Testing a 2-RDM bound against second-order perturbation theory: the valence electrons of the sulfonium ion with its S–H4 bond stretched to 1.50 Å

The sulfonium ion (H₃S⁺, SMILES [SH3+]), with its S–H4 bond stretched from 1.36 to 1.50 Å. Bond lengths in Å: S–H2, S–H3 1.36. We keep 8 electrons in 7 localized RHF/6-31G orbitals, and freeze the other 10. Filled in the mean field: 1 = σ(S–H2), 2 = σ(S–H3), 3 = sp(S), 4 = σ(S–H4). Empty: 5 = σ*(S–H4), 6 = σ*(S–H2), 7 = σ*(S–H3).

H = Σ h_pq E_pq + ½ Σ (pq|rs)(E_pq E_rs − δ_qr E_ps), where E_pq = a_p†a_q + b_p†b_q, and a and b annihilate up and down electrons. Our bounds are for this finite model, defined by these rounded integrals, with h_pq = h_qp, (pq|rs) = (qp|rs) = (rs|pq) and all others zero. Repulsion integrals under 15 were replaced by their mean field. All energies are in millihartree.
h11 = −3805, h22 = −3805, h33 = −3748, h44 = −3664, h55 = −2939, h66 = −2965, h77 = −2965, h12 = −166, h13 = −176, h14 = −150, h15 = −46, h16 = −351, h17 = −51, h23 = −176, h24 = −150, h25 = −46, h26 = −51, h27 = −351, h34 = −167, h35 = −89, h36 = −103, h37 = −103, h45 = −400, h46 = −46, h47 = −46, h56 = 48, h57 = 48, h67 = 60
(11|11) = 604, (11|22) = 371, (11|33) = 387, (11|44) = 363, (11|55) = 335, (11|66) = 541, (11|77) = 347, (22|22) = 604, (22|33) = 387, (22|44) = 363, (22|55) = 335, (22|66) = 347, (22|77) = 541, (33|33) = 605, (33|44) = 383, (33|55) = 361, (33|66) = 374, (33|77) = 374, (44|44) = 558, (44|55) = 514, (44|66) = 340, (44|77) = 340, (55|55) = 533, (55|66) = 314, (55|77) = 314, (66|66) = 542, (66|77) = 325, (77|77) = 542
(12|12) = 19, (13|13) = 28, (14|14) = 19, (15|15) = 15, (16|16) = 141, (17|17) = 16, (23|23) = 28, (24|24) = 19, (25|25) = 15, (26|26) = 16, (27|27) = 141, (34|34) = 31, (35|35) = 35, (36|36) = 38, (37|37) = 38, (45|45) = 142, (46|46) = 15, (47|47) = 15
(11|12) = 22, (11|13) = 32, (11|14) = 20, (11|16) = −40, (11|26) = 26, (11|27) = 67, (11|36) = 51, (11|45) = 73, (11|46) = 23, (22|12) = 22, (22|16) = 67, (22|17) = 26, (22|23) = 32, (22|24) = 20, (22|27) = −40, (22|37) = 51, (22|45) = 73, (22|47) = 23, (33|16) = 94, (33|27) = 94, (33|45) = 99, (33|56) = −17, (33|57) = −17, (33|67) = −20, (44|14) = 22, (44|15) = 23, (44|16) = 64, (44|24) = 22, (44|25) = 23, (44|27) = 64, (44|34) = 34, (44|35) = 45, (44|45) = −29, (55|15) = 18, (55|16) = 55, (55|25) = 18, (55|27) = 55, (55|34) = 16, (55|35) = 33, (55|45) = −80, (66|16) = −78, (66|26) = 19, (66|27) = 59, (66|36) = 37, (66|45) = 64, (66|46) = 17, (77|16) = 59, (77|17) = 19, (77|27) = −78, (77|37) = 37, (77|45) = 64, (77|47) = 17
(12|17) = 15, (12|26) = 15, (13|36) = 28, (14|15) = 15, (14|46) = 15, (16|27) = 25, (16|45) = 27, (23|37) = 28, (24|25) = 15, (24|47) = 15, (27|45) = 27, (34|35) = 30

To see why a bound on the energy E of the lowest singlet is loose, we weaken the correlation. Let F = Σ ε_p n_p, where ε is the diagonal of the Fock matrix, and replace H by F + λ(H − F). Does the bound get the energy right to second order in λ, and which conditions make it do so? The variational 2-RDM (two-electron reduced density matrix) lower bound, or bootstrap, is a semidefinite program. Its unknowns are the one- and two-body moments (expectation values), and it minimizes ⟨H⟩ under conditions that the true state meets. The moments that it finds, the minimizer, need not be those of any state. They can be taken real, and averaged over spin rotations. We start with the sum rules ⟨N⟩ = 8, ⟨E_pq N⟩ = 8⟨E_pq⟩ and ⟨S²⟩ = 0, and with ⟨O†O⟩ ≥ 0 for every O that removes two electrons (the P condition), adds two (Q) or moves one (G). At each step we try further conditions, shortlist them by their results, and from that list keep the cheapest that gains at least half as much as the best, as λ → 0 when we aim at weak coupling and otherwise at λ = 1. But if we aim at weak coupling and some get the second order right, we keep the cheapest of those.

For orbital 1, say, α1 = a1†a1, β1 = b1†b1, α1′ = 1 − α1, n1 = E11, m1 = 2 − n1, and z1 projects on zero occupation. A configuration lists the number of electrons in each orbital. The upper bound comes from a trial state, here the lowest singlet eigenvector, at −19001.527. Its main configurations, with their weights rounded down, are 2222000 95.3%, 2220200 1.6%, 0222020 1.0%, 2022002 1.0%, 1221110 0.07%, 2121101 0.07%. Numbers are computed in floating point unless they are called proved. Proved bounds are rounded outwards. Unproved energies and gains can be off by 1 in their last digit, as we round them so that they add up. Working uses the printed numbers, an expectation value given without working uses the unrounded moments, and a 0 may be a small number rounded.

The ε_p = h_pp + Σ_i [2(pp|ii) − (pi|pi)], summed over filled i, are −1025, −1025, −916, −957, −56, 29 and 29. The mean-field determinant has ⟨H⟩ = −18945.
Second-order perturbation theory lowers the energy by λ² times the sum over excitations of a squared matrix element divided by the rise in F. That is 142²/1802 ≈ 11.19 for 44→55, 141²/2108 ≈ 9.43 for 11→66, 141²/2108 ≈ 9.43 for 22→77, 4·27²/1955 ≈ 1.49 for 14→56, 4·27²/1955 ≈ 1.49 for 24→57, 4·25²/2108 ≈ 1.19 for 12→67, 38²/1890 ≈ 0.76 for 33→66, 38²/1890 ≈ 0.76 for 33→77 and 1.43 for the rest, which add up to 37.17.

At λ = 1, ½ and ¼, the lowest singlet's energy less the determinant's, divided by λ², is −56.527, −43.967 and −40.133. The gaps that P, Q and G leave, divided by λ², are 2.973, 1.285 and 0.922. Their limit as λ → 0 comes from another semidefinite program, for the first- and second-order changes in the moments, and is 0.718. It isn't zero, so P, Q and G get even the second-order energy wrong.

Step 1. We aim at weak coupling, and look at λ = ¼, with the lowest eigenvector there as the trial state. We show a few of the moments, rounded, in units of 10⁻⁶. We mostly pick ones that differ a lot from the trial state's, or that a test below depends on.
moment | meaning | trial state | minimizer
m4 | holes in σ(S–H4) | 1053 | 1068
z4 | σ(S–H4) empty | 476 | 499
m2n7 | holes in σ(S–H3) times electrons in σ*(S–H3) | 1420 | 1545
n5n6 | electrons in σ*(S–H4) times electrons in σ*(S–H2) | 50 | 261
n6n7 | electrons in σ*(S–H2) times electrons in σ*(S–H3) | 37 | 267
E51² | a pair from σ(S–H2) to σ*(S–H4) | −3854 | −9157
E75² | a pair from σ*(S–H4) to σ*(S–H3) | 215 | 430
Against the trial state, the minimizer changes the terms of H that move no electrons by +0.063. Among the others, it saves most on moving a pair from σ(S–H2) to σ*(S–H4) (−0.020), then a pair from σ(S–H3) to σ*(S–H4) (−0.020), then a pair from σ(S–H2) to σ*(S–H3) (−0.018).
With K = n5 + n6 + n7 electrons excited, ⟨K(K − 1)⟩/⟨K⟩ would be 1 for double excitations alone. It is 1.00 in the trial state and 1.50 in the minimizer, whose excitations come in larger bunches.

To leading order, a double excitation's probability is the square of its amplitude, the moment that moves two electrons from given filled to given empty spin orbitals. So the sum of those squares, divided by half the number of excited electrons, should be at most 1 to that order. It is 0.999 in the trial state and 1.038 in the minimizer, which gets more amplitude than it pays for in excited electrons.

To find the numbered tests, we scan thousands of simple inequalities at the minimizer, and pick a few that it breaks, favouring short ones with a large estimated gain.

Erdahl's T1 condition is ⟨O†O + OO†⟩ ≥ 0 for any sum O of products of three annihilators. The three-body terms cancel.
(1) This tests the amplitude for moving a pair from σ*(S–H4) to σ*(S–H3) with the T1 operators u = a2a7b7, v = a2a5b5 and w = a2a6b6, writing (u,v) for ⟨u†v + vu†⟩.
(u,u) = ⟨α2α7β7 + α2′α7′β7′⟩ = ⟨α2′ − α2′α7 − α2′β7 + α7β7⟩ = 398 − 398 − 374 + 394 = 20
(v,v) = ⟨α2α5β5 + α2′α5′β5′⟩ = ⟨α2′ − α2′α5 − α2′β5 + α5β5⟩ = 398 − 57 − 51 + 540 = 830
(w,w) = ⟨α2α6β6 + α2′α6′β6′⟩ = ⟨α2′ − α2′α6 − α2′β6 + α6β6⟩ = 398 − 47 − 45 + 394 = 700
(u,v) = ⟨a7†b7†b5a5⟩ = 215
(u,w) = ⟨a7†b7†b6a6⟩ = 194
(v,w) = ⟨a6†b6†b5a5⟩ = 215
For O = 6u − v − w, (O,O) = 36(20) + 830 + 700 − 12(215) − 12(194) + 2(215) = −2228, which is impossible. The trial state gives 825.

(2) X = β4′ + α5 − α4′ takes integer values, so X(X − 1) ≥ 0.
⟨½X(X − 1)⟩ = ⟨α4′ − α4′β4′ − α4′α5 + β4′α5⟩ = 534.1 − 499.1 − 533.9 + 497 = −1.9, which is impossible. The trial state gives 0.9.

T2 is like T1, but for products of a creator followed by two annihilators. T2′ extends T2 by letting each of its two squares add its own single annihilators, on any of the same orbitals, to O. Braces limit O to some orbitals. Three sets in braces give the orbitals for each of O's three factors. Doublet or quartet limits O to that spin. We can ask that a few orbitals have a positive reduced density matrix, with only the electron numbers and spins that the other orbitals can complete. Its higher moments are new unknowns, shared with any other condition on those orbitals.
A condition's cost is its number of Lagrange multipliers: one for an equation or inequality, and r(r + 1)/2 for each spin block with r rows, which makes 3724 for P, Q and G.
Several candidates are chosen in advance, with each factor on all the filled or all the empty orbitals. They include two blocks of T2′ that we already expect, together, to get the second order right. To search for good orbitals for another condition, we estimate the gains of many choices at the λ that we look at, solve with up to three of the most promising, and list the best at that λ. Other candidates may just take the orbitals of a numbered test. In all we solve with 18 conditions, and list 13.
condition | cost | gap/λ² at 1 | at ½ | at ¼ | as λ → 0
(1) with any coefficients | 6 | 2.833 | 1.095 | 0.776 | 0.601
density matrix of {4,5} | 15 | 2.966 | 1.281 | 0.918 | 0.712
T1 on {1,2,3,4}{5,6,7}{5,6,7} | 744 | 2.075 | 0.728 | 0.517 | 0.403
T2 on {5,6,7}†{1,2,3,4}{1,2,3,4} | 1347 | 2.973 | 1.285 | 0.922 | 0.718
T2′ on {1,2,3,4}†{5,6,7}{5,6,7} | 1353 | 2.728 | 0.799 | 0.354 | 0.083
density matrices of {2,3,4,7} and {2,3,5,7} | 1804 | 2.316 | 0.940 | 0.666 | 0.512
T2′ on {5,6,7}†{1,2,3,4}{1,2,3,4} | 2124 | 2.673 | 0.856 | 0.377 | 0.043
T2 on {1,2,6,7} | 2380 | 2.624 | 1.077 | 0.786 | 0.626
T2′ on {2,3,5,7} | 2928 | 2.578 | 1.069 | 0.771 | 0.600
T2′ on {1,2,5,6,7}†{1,2}{5,6,7} | 2950 | 2.604 | 0.984 | 0.707 | 0.578
T2′ on {1,2,3,4}†{5,6,7}{5,6,7} plus T2′ on {5,6,7}†{1,2,3,4}{1,2,3,4} | 3477 | 2.575 | 0.729 | 0.297 | 0.000
T2 on {1,2,3,4}†{1,2,3,4}{5,6,7} | 5832 | 1.978 | 0.362 | 0.161 | 0.081
doublet T1 | 6328 | 0.524 | 0.099 | 0.037 | 0.015
The cheapest that gets the second order right, to these digits, is T2′ on {1,2,3,4}†{5,6,7}{5,6,7} plus T2′ on {5,6,7}†{1,2,3,4}{1,2,3,4}. We keep T2′ on {1,2,3,4}†{5,6,7}{5,6,7} plus T2′ on {5,6,7}†{1,2,3,4}{1,2,3,4}.

Step 2. We aim at full strength, and look at λ = 1. The unit is now 10⁻⁴.
moment | meaning | trial state | minimizer
m1n6 | holes in σ(S–H2) times electrons in σ*(S–H2) | 482 | 530
n5n6 | electrons in σ*(S–H4) times electrons in σ*(S–H2) | 19 | 115
n5n7 | electrons in σ*(S–H4) times electrons in σ*(S–H3) | 19 | 115
E54 | an electron from σ(S–H4) to σ*(S–H4) | −203 | −221
E31² | a pair from σ(S–H2) to sp(S) | 62 | 92
Against the trial state, the minimizer changes the terms of H that move no electrons by +5.77. Among the others, it saves most on moving an electron from σ(S–H4) to σ*(S–H4) (−0.58), then a pair from sp(S) to σ*(S–H4) (−0.57), then a pair from sp(S) to σ*(S–H2) (−0.53).
⟨K(K − 1)⟩/⟨K⟩ is 1.59, against 1.05 in the trial state.

(3) This tests the amplitude for moving a pair from σ(S–H2) to sp(S) with the T1 operators u = a1b1a6, v = a1a6b6 and w = a3b3a6.
(u,u) = ⟨α1β1α6 + α1′β1′α6′⟩ = ⟨α6 + α1′β1′ − α1′α6 − β1′α6⟩ = 151 + 124 − 135 − 130 = 10
(v,v) = ⟨α1α6β6 + α1′α6′β6′⟩ = ⟨α1′ − α1′α6 − α1′β6 + α6β6⟩ = 138 − 135 − 130 + 143 = 16
(w,w) = ⟨α3β3α6 + α3′β3′α6′⟩ = ⟨α6 + α3′β3′ − α3′α6 − β3′α6⟩ = 151 + 31 − 24 − 23 = 135
(u,v) = ⟨b6†b1α1′ − b6†b1α6⟩ = 7 − 14 = −7
(u,w) = ⟨a3†b3†b1a1⟩ = 46
(v,w) = ⟨−a1†b6†b3a3⟩ = 4
For O = 3u + v − w, (O,O) = 9(10) + 16 + 135 + 6(−7) − 6(46) − 2(4) = −85, which is impossible. The trial state gives 47.

(4) This tests the amplitude for moving a pair from σ*(S–H4) to σ*(S–H3) with the T2 operators u = b5†a2a5, v = b7†a4a5 and w = b5†a4a7.
(u,u) = ⟨α2α5β5′ + α2′α5′β5⟩ = ⟨α5 − α2′α5 + α2′β5 − α5β5⟩ = 213 − 26 + 24 − 203 = 8
(v,v) = ⟨α4α5β7′ + α4′α5′β7⟩ = ⟨α5 − α4′α5 + α4′β7 − α5β7⟩ = 213 − 195 + 22 − 28 = 12
(w,w) = ⟨α4β5′α7 + α4′β5α7′⟩ = ⟨α7 + α4′β5 − α4′α7 − β5α7⟩ = 151 + 188 − 25 − 28 = 286
(u,v) = ⟨−a2†b7†b5a4⟩ = −2
(u,w) = ⟨a4†a7†a5a2⟩ = −46
(v,w) = ⟨−a7†b7†b5a5⟩ = −67
For O = 3u + 3v + w, (O,O) = 9(8) + 9(12) + 286 + 18(−2) + 6(−46) + 6(−67) = −248, which is impossible. The trial state gives 165. Mixing in 248/413 ≈ 60% of the trial state would repair it, so alone it can close at most that much of the gap.

We solve with 11 conditions, and list 7.
condition | cost | gap/λ² at 1 | at ½ | at ¼ | as λ → 0
(4) alone | 1 | 2.541 | 0.723 | 0.296 | 0.000
(3) with any coefficients | 6 | 2.436 | 0.687 | 0.282 | 0.000
T1 on {1,2,3,4}{1,2,3,4}{5,6,7} | 1347 | 1.683 | 0.376 | 0.159 | 0.000
T1 on {1,2,3,4,6,7} | 2695 | 1.165 | 0.332 | 0.138 | 0.000
T2 on {5,6,7}†{1,2,3,4}{5,6,7} | 3294 | 1.973 | 0.508 | 0.212 | 0.000
doublet T2 on {2,5,6,7}†{5,6,7}{1,2,4,5} | 4278 | 1.953 | 0.483 | 0.200 | 0.000
T2 on {1,2,4,5,6}†{1,4,5}{5,6,7} | 4475 | 2.184 | 0.581 | 0.241 | 0.000
We keep T1 on {1,2,3,4}{1,2,3,4}{5,6,7}.

Step 3. We aim at full strength, and look at λ = 1. The unit is now 10⁻⁵.
moment | meaning | trial state | minimizer
m2n7 | holes in σ(S–H3) times electrons in σ*(S–H3) | 4824 | 5103
m3n7 | holes in sp(S) times electrons in σ*(S–H3) | 383 | 821
n5n6 | electrons in σ*(S–H4) times electrons in σ*(S–H2) | 187 | 658
n5n7 | electrons in σ*(S–H4) times electrons in σ*(S–H3) | 187 | 658
E61E54 | electrons from σ(S–H2) to σ*(S–H2) and from σ(S–H4) to σ*(S–H4) | −5450 | −6263
Against the trial state, the minimizer changes the terms of H that move no electrons by +4.50. Among the others, it saves most on moving two electrons from σ(S–H2) and σ(S–H4) to σ*(S–H4) and σ*(S–H2) (−0.44), then two electrons from σ(S–H3) and σ(S–H4) to σ*(S–H4) and σ*(S–H3) (−0.44), then an electron from σ(S–H4) to σ*(S–H4) (−0.41).
⟨K(K − 1)⟩/⟨K⟩ is 1.30, against 1.05 in the trial state.

(5) This tests the amplitude for moving an electron from sp(S) to σ*(S–H3) with the T1 operators u = a2b3a7, v = a2a7b7 and w = a2b2a7.
(u,u) = ⟨α2β3α7 + α2′β3′α7′⟩ = ⟨α7 + α2′β3′ − α2′α7 − β3′α7⟩ = 75
(v,v) = ⟨α2α7β7 + α2′α7′β7′⟩ = ⟨α2′ − α2′α7 − α2′β7 + α7β7⟩ = 154
(w,w) = ⟨α2β2α7 + α2′β2′α7′⟩ = ⟨α7 + α2′β2′ − α2′α7 − β2′α7⟩ = 138
(u,v) = ⟨b7†b3α2′ − b7†b3α7⟩ = 104
(u,w) = ⟨−b3†b2α2′ + b3†b2α7⟩ = 45
(v,w) = ⟨b7†b2α2′ − b7†b2α7⟩ = −55
For O = 4u − 3v − 2w, (O,O) = 16(75) + 9(154) + 4(138) − 24(104) − 16(45) + 12(−55) = −738, which is impossible. The trial state gives 1623.

condition | cost | gap/λ² at 1 | at ½ | at ¼ | as λ → 0
(5) for every choice of orbitals | 210 | 1.657 | 0.376 | 0.159 | 0.000
T1 on {1,2,3,4}{5,6,7}{5,6,7} | 744 | 1.510 | 0.337 | 0.142 | 0.000
T2 on {5,6,7}†{1,2,3,4}{5,6,7} | 3294 | 1.584 | 0.331 | 0.142 | 0.000
T2 on {1,2,3,4}†{1,2,3,4}{5,6,7} | 5832 | 1.417 | 0.247 | 0.082 | 0.000
all of T1 | 6958 | 0.435 | 0.090 | 0.031 | 0.000
T2 on {1,3,4,5,6} | 9150 | 1.350 | 0.266 | 0.110 | 0.000
We keep all of T1.

Step 4. We aim at full strength, and look at λ = 1. The unit is now 10⁻⁴.
moment | meaning | trial state | minimizer
m1m3 | holes in σ(S–H2) times holes in sp(S) | 6 | 17
m2m3 | holes in σ(S–H3) times holes in sp(S) | 6 | 17
m3n5 | holes in sp(S) times electrons in σ*(S–H4) | 34 | 46
E61E54 | electrons from σ(S–H2) to σ*(S–H2) and from σ(S–H4) to σ*(S–H4) | −545 | −588
E72E54 | electrons from σ(S–H3) to σ*(S–H3) and from σ(S–H4) to σ*(S–H4) | −545 | −588
Against the trial state, the minimizer changes the terms of H that move no electrons by +1.24. Among the others, it saves most on moving two electrons from σ(S–H2) and σ(S–H4) to σ*(S–H4) and σ*(S–H2) (−0.23), then two electrons from σ(S–H3) and σ(S–H4) to σ*(S–H4) and σ*(S–H3) (−0.23), then two electrons from σ(S–H2) and σ(S–H3) to σ*(S–H2) and σ*(S–H3) (−0.15).

condition | cost | gap/λ² at 1 | at ½ | at ¼ | as λ → 0
T2 on {5,6,7}†{1,2,3,4}{5,6,7} | 3294 | 0.433 | 0.089 | 0.031 | 0.000
T2 on {1,2,3,4}†{1,2,3,4}{5,6,7} | 5832 | 0.427 | 0.088 | 0.030 | 0.000
quartet T2 | 10878 | 0.273 | 0.043 | 0.011 | 0.000
doublet T2 on {1,2,3,4,5,7}†{1,2,3,5}{2,3,4,7} | 14196 | 0.411 | 0.085 | 0.030 | 0.000
We keep quartet T2.

At λ = 1 the gap is now 0.273, and the error in the second-order energy has gone from 0.718 to 0.000. Leaving out each addition in turn would lose 0.023, 0.000, 0.383 and 0.162 at λ = 1. For comparison, P, Q and G would leave 0.522 with all of T1 at a cost of 6958, or 0.040 with all of T2′ at a cost of 74781.

For the conditions that we kept, the Lagrange multipliers write H as a constant plus terms with nonnegative expectation values (a sum-of-squares certificate, too long to print). Rounding them and the trial state, checking in exact arithmetic and rounding the result outwards proves −19001.801 ≤ E ≤ −19001.526.
Evaluating the certificate in the trial state shows where the remaining gap is, rounded so as to add up: 0.001 in P, 0.021 in Q, 0.169 in G, 0.009 in T2′ on {1,2,3,4}†{5,6,7}{5,6,7} plus T2′ on {5,6,7}†{1,2,3,4}{1,2,3,4}, 0.022 in all of T1 and 0.051 in quartet T2. The other condition has under 0.001.